Temple and Schur bounds for Mn₅ as a four-armed star

All 5 sites are Mn³⁺ (s = 2). H = Σ J Sᵢ·Sⱼ over 4 bonds (model values, cm⁻¹):
J = 16 on 1–3
J = 14 on 1–2
J = 12 on 1–4, 1–5
Bound E(S), the lowest energy of total spin S, and find the ground state's spin.

Bounds are rounded outwards (lower ones down, upper ones up), and the squared elements w and the terms of Schur's sum are rounded up. Errors and differences come from the printed numbers.

With S(…) summing spins, H is H₀ = 12 S₁·S(2,3,4,5) plus V = 2 S₁·S₂ + 4 S₁·S₃. If S(2,5), S(2,4,5) and S(2,3,4,5) have spins a, b and c, H₀ has Kambe's levels ε = −6 c(c+1) + 6 S(S+1) − 36. Piece by piece,
  2 S₁·S(2,3) ≥ −2×2×(4 + 1) = −20
  2 S₁·S₃ ≥ −2×2×(2 + 1) = −12
Pairs in several pieces get their full J: 2×2 = 4 on 1–3. So V ≥ −20 − 12 = −32.

By Weyl, a sector's nth level is at least its nth ε − 32; ρ is this bound for n = 2. Its first Kambe state has ⟨H⟩ = η ≥ E, where each bond of V adds J × projection factors × the dot product of the groups it joins. V's squared elements w to other states follow from 6j symbols, and only nonzero ones are listed. Temple gives E ≥ η − Σw/(ρ − η) if η < ρ. The Schur complement gives E ≥ L if L < ρ and Σ w/(ε − 32 − L) ≤ η − L.

S = 6, 35 multiplets: (a, b, c) = (4, 6, 8) at ε = −216, (3, 5, 7) at −120, (4, 5, 7) at −120, (4, 6, 7) at −120, …
  η = −216 + 2×(1/4)×(−18) + 4×(1/4)×(−18) = −243, and ρ = −152.
  To (3, 5, 7) at −120: w = 2²×17/10 = 6.8
  To (4, 5, 7) at −120: w = 2²×17/30 < 2.267
  To (4, 6, 7) at −120: w = (2 − 3×4)²×17/60 < 28.34
  Temple: E ≥ −243 − 37.407/91 ≥ −243.412.
  Schur: L = −243.41 works, as 6.8/91.41 + 2.267/91.41 + 28.34/91.41 ≤ 0.0744 + 0.0249 + 0.3101 = 0.4094 ≤ 0.41.

S = 5, 51 multiplets: (a, b, c) = (3, 5, 7) at ε = −192, (4, 5, 7) at −192, (4, 6, 7) at −192, (2, 4, 6) at −108, …
  η = −192 + 2×(3/14)×(−16) + 4×(2/7)×(−16) = −1520/7, between −217.1429 and −217.1428. The lowest ε is degenerate, so Weyl's E ≥ −224 stands.

Diagonalization certifies −243.34334 ≤ E(6) ≤ −243.34333. Errors from that upper end, relative to η − E ≈ −243 + 243.34333 = 0.34333, with Schur and Ritz keeping the lowest Kambe states exactly:
  Weyl: ≥ −248 (1356%)
  Temple: ≥ −243.412 (20%)
  1 state: ≥ −243.41 (19%), ≤ −243 (100%)
  4 states: ≥ −243.34361 (0.082%), ≤ −243.3415 (0.53%)
  10 states: ≥ −243.34334 (<0.01%), ≤ −243.34332 (<0.01%)
Second-order perturbation theory, −243 − 6.8/96 − 2.267/96 − 28.34/96 ≈ −243.390, is too low by 14% of η − E.

For other spins Weyl gives E(4) ≥ −200 from (2, 4, 6), E(3) ≥ −176 from (1, 3, 5), E(7) ≥ −164 from (4, 6, 8), and no less for the rest. So S = 6 is lowest, by between −224 + 243.34333 = 19.34333 and −217.1428 + 243.34334 = 26.20054 cm⁻¹.